Which solvable potential comes closest to a cored Dehnen halo?

In the continuum in three dimensions, H = −½∇² + V(r) (ħ = 1, unit mass), with V(r) = −80(1 + 2r)/(1 + r)². With n radial nodes, bound the levels (n = 0, ℓ = 3), (n = 1, ℓ = 2), (n = 0, ℓ = 6) and (n = 2, ℓ = 3) by pointwise comparison with solvable potentials. Errors, in brackets, are relative to the binding energy.

Bounds are rounded outwards (lower ones down, upper ones up). Errors and the gap come from the printed numbers.

Let U be V plus the centrifugal term. If U − W ≥ c everywhere, min–max puts each level above c plus W's level, and U − W ≤ c puts it below. Each c is proved in interval arithmetic, for rounded parameters. Only some of the forms tried are listed. On each side the last is the best, leaving aside any that barely improves on a simpler one. Errors are measured from the middle of the node count's interval.

For n = 0, ℓ = 3, U = −80(1 + 2r)/(1 + r)² + 6/r², and a validated node count gives −50.7784 < E < −50.7783.
- The Coulomb form, W = ½[s(s − 1)/r² − b/r], has the level ½[−b²/(2n + 2s)²]. With s = 4 and b = 34.9: W = 6/r² − 17.45/r and U − W ≥ −42.67, tightest at r ≈ 0.91. Adding ½[−(34.9/8)²] ≈ −9.52 gives E ≥ −52.2 (2.8%).
- The Pöschl–Teller form, W = ½[α²s(s − 1)/sinh²(αr) − α²b(b + 1) sech²(αr)], has the level ½[−α²(b − s − 2n)²] if b > s + 2n. With α = 0.74, s = 3.75 and b = 10.4: W = 2.8235625/sinh²(0.74r) − 32.461728 sech²(0.74r) and U − W ≥ −38.7244, tightest at r ≈ 0.69 and 1.2. Adding ½[−(0.74·6.65)²] ≈ −12.1081 gives E ≥ −50.833 (0.11%).
- From below, the search found no gain from moving s away from 4 in the Coulomb form.
- The oscillator form, W = ½[s(s − 1)/r² + b²r²], has the level ½[b(4n + 2s + 1)]. With s = 4 and b = 4.49: W = 6/r² + 10.08005r² and U − W ≤ −70.079, tightest at r ≈ 1.0. Adding ½[4.49·9] ≈ 20.205 gives E ≤ −49.87 (1.8%).
- Pöschl–Teller, with α = 0.42, s = 4 and b = 28: W = 1.0584/sinh²(0.42r) − 71.6184 sech²(0.42r) and U − W ≤ 0.676, tightest at r ≈ 0.99. Adding ½[−(0.42·24)²] ≈ −50.803 gives E ≤ −50.12 (1.3%).
- The trigonometric Rosen–Morse form, W = ½[s(s − 1)α²/sin²(αr) − bα cot(αr)], has the level ½[−b²/(2n + 2s)² + α²(n + s)²] inside a wall at π/α. With α = 0.84, s = 5.27 and b = 46.2: W = 7.93902312/sin²(0.84r) − 19.404 cot(0.84r) and U − W ≤ −50.8856, tightest at r ≈ 0.68 and 1.2. Adding ½[4.4268² − (46.2/10.54)²] ≈ 0.19161 gives E ≤ −50.693 (0.17%).
- From above, the search found no gain from moving s away from 4 in the oscillator form.
The gap is 0.28%. This is how far the two best curves lie from U:
r | 0.51 | 0.72 | 0.98 | 1.3 | 1.6
probability inside r | 2% | 15% | 50% | 87% | 98%
Pöschl–Teller, below | 0.253 | 0.007 | 0.029 | 0.007 | 0.245
trigonometric Rosen–Morse, above | 0.436 | 0.005 | 0.042 | 0.012 | 0.359

For n = 1, ℓ = 2, U = −80(1 + 2r)/(1 + r)² + 3/r², and a validated node count gives −47.973 < E < −47.972.
- Coulomb, with s = 3 and b = 35.2: W = 3/r² − 17.6/r and U − W ≥ −42.51, tightest at r ≈ 0.92. Adding ½[−(35.2/8)²] ≈ −9.68 gives E ≥ −52.2 (8.8%).
- Pöschl–Teller, with α = 0.74, s = 2.81 and b = 10.8: W = 1.39257418/sinh²(0.74r) − 34.893072 sech²(0.74r) and U − W ≥ −38.314, tightest at r ≈ 0.49 and 1.4. Adding ½[−(0.74·5.99)²] ≈ −9.824 gives E ≥ −48.14 (0.35%).
- Oscillator, with s = 3 and b = 3.9: W = 3/r² + 7.605r² and U − W ≤ −67.14, tightest at r ≈ 1.2. Adding ½[3.9·11] ≈ 21.45 gives E ≤ −45.6 (4.9%).
- Pöschl–Teller, with α = 0.39, s = 3 and b = 29.7: W = 0.4563/sinh²(0.39r) − 69.3416295 sech²(0.39r) and U − W ≤ 0.11, tightest at r ≈ 1.1 and ∞. Adding ½[−(0.39·24.7)²] ≈ −46.40 gives E ≤ −46.2 (3.7%).
- Trigonometric Rosen–Morse, with α = 0.87, s = 4.28 and b = 40.9: W = 5.31283248/sin²(0.87r) − 17.7915 cot(0.87r) and U − W ≤ −50.721, tightest at r ≈ 0.51 and 1.4. Adding ½[4.5936² − (40.9/10.56)²] ≈ 3.050 gives E ≤ −47.67 (0.63%).

For n = 0, ℓ = 6, U = −80(1 + 2r)/(1 + r)² + 21/r², and a validated node count gives −39.5363 < E < −39.5362.
- Coulomb, with s = 7 and b = 67: W = 21/r² − 33.5/r and U − W ≥ −28.876, tightest at r ≈ 1.5. Adding ½[−(67/14)²] ≈ −11.452 gives E ≥ −40.33 (2.0%).
- Pöschl–Teller, with α = 0.53, s = 6.36 and b = 14.7: W = 4.78788432/sinh²(0.53r) − 32.4144555 sech²(0.53r) and U − W ≥ −29.8077, tightest at r ≈ 1.2. Adding ½[−(0.53·8.34)²] ≈ −9.7691 gives E ≥ −39.577 (0.10%).
- Kratzer, with s = 13.4 and b = 237: W = 83.08/r² − 118.5/r and U − W ≤ 0.22, tightest at r ≈ 1.5. Adding ½[−(237/26.8)²] ≈ −39.102 gives E ≤ −38.88 (1.7%).
- Pöschl–Teller, with α = 0.33, s = 7 and b = 33.8: W = 2.2869/sinh²(0.33r) − 64.046268 sech²(0.33r) and U − W ≤ 0.128, tightest at r ≈ 1.5. Adding ½[−(0.33·26.8)²] ≈ −39.108 gives E ≤ −38.98 (1.4%).
- Trigonometric Rosen–Morse, with α = 0.45, s = 9.05 and b = 93.1: W = 7.376315625/sin²(0.45r) − 20.9475 cot(0.45r) and U − W ≤ −34.5737, tightest at r ≈ 1.2. Adding ½[4.0725² − (93.1/18.1)²] ≈ −4.9359 gives E ≤ −39.509 (0.069%).

For n = 2, ℓ = 3, U = −80(1 + 2r)/(1 + r)² + 6/r², and a validated node count gives −39.070 < E < −39.069.
- Coulomb, with s = 4 and b = 56.6: W = 6/r² − 28.3/r and U − W ≥ −32.68, tightest at r ≈ 1.3. Adding ½[−(56.6/12)²] ≈ −11.123 gives E ≥ −43.9 (12%).
- Pöschl–Teller, with α = 0.57, s = 3.59 and b = 14.7: W = 1.510476345/sinh²(0.57r) − 37.4918355 sech²(0.57r) and U − W ≥ −31.116, tightest at r ≈ 0.65 and 2.1. Adding ½[−(0.57·7.11)²] ≈ −8.212 gives E ≥ −39.33 (0.67%).
- Oscillator, with s = 4 and b = 2.78: W = 6/r² + 3.8642r² and U − W ≤ −59.43, tightest at r ≈ 1.7. Adding ½[2.78·17] ≈ 23.63 gives E ≤ −35.8 (8.4%).
- Pöschl–Teller, with α = 0.31, s = 4 and b = 35.7: W = 0.5766/sinh²(0.31r) − 62.9546295 sech²(0.31r) and U − W ≤ 0.18, tightest at r ≈ 1.6 and ∞. Adding ½[−(0.31·27.7)²] ≈ −36.87 gives E ≤ −36.6 (6.3%).
- Trigonometric Rosen–Morse, with α = 0.58, s = 5.77 and b = 64.5: W = 4.62935178/sin²(0.58r) − 18.705 cot(0.58r) and U − W ≤ −40.296, tightest at r ≈ 0.63 and 2.1. Adding ½[4.5066² − (64.5/15.54)²] ≈ 1.541 gives E ≤ −38.75 (0.82%).

By these comparisons, the step from (n = 0, ℓ = 3) up to (n = 1, ℓ = 2) is between 2.55 and 3.17, which proves their order.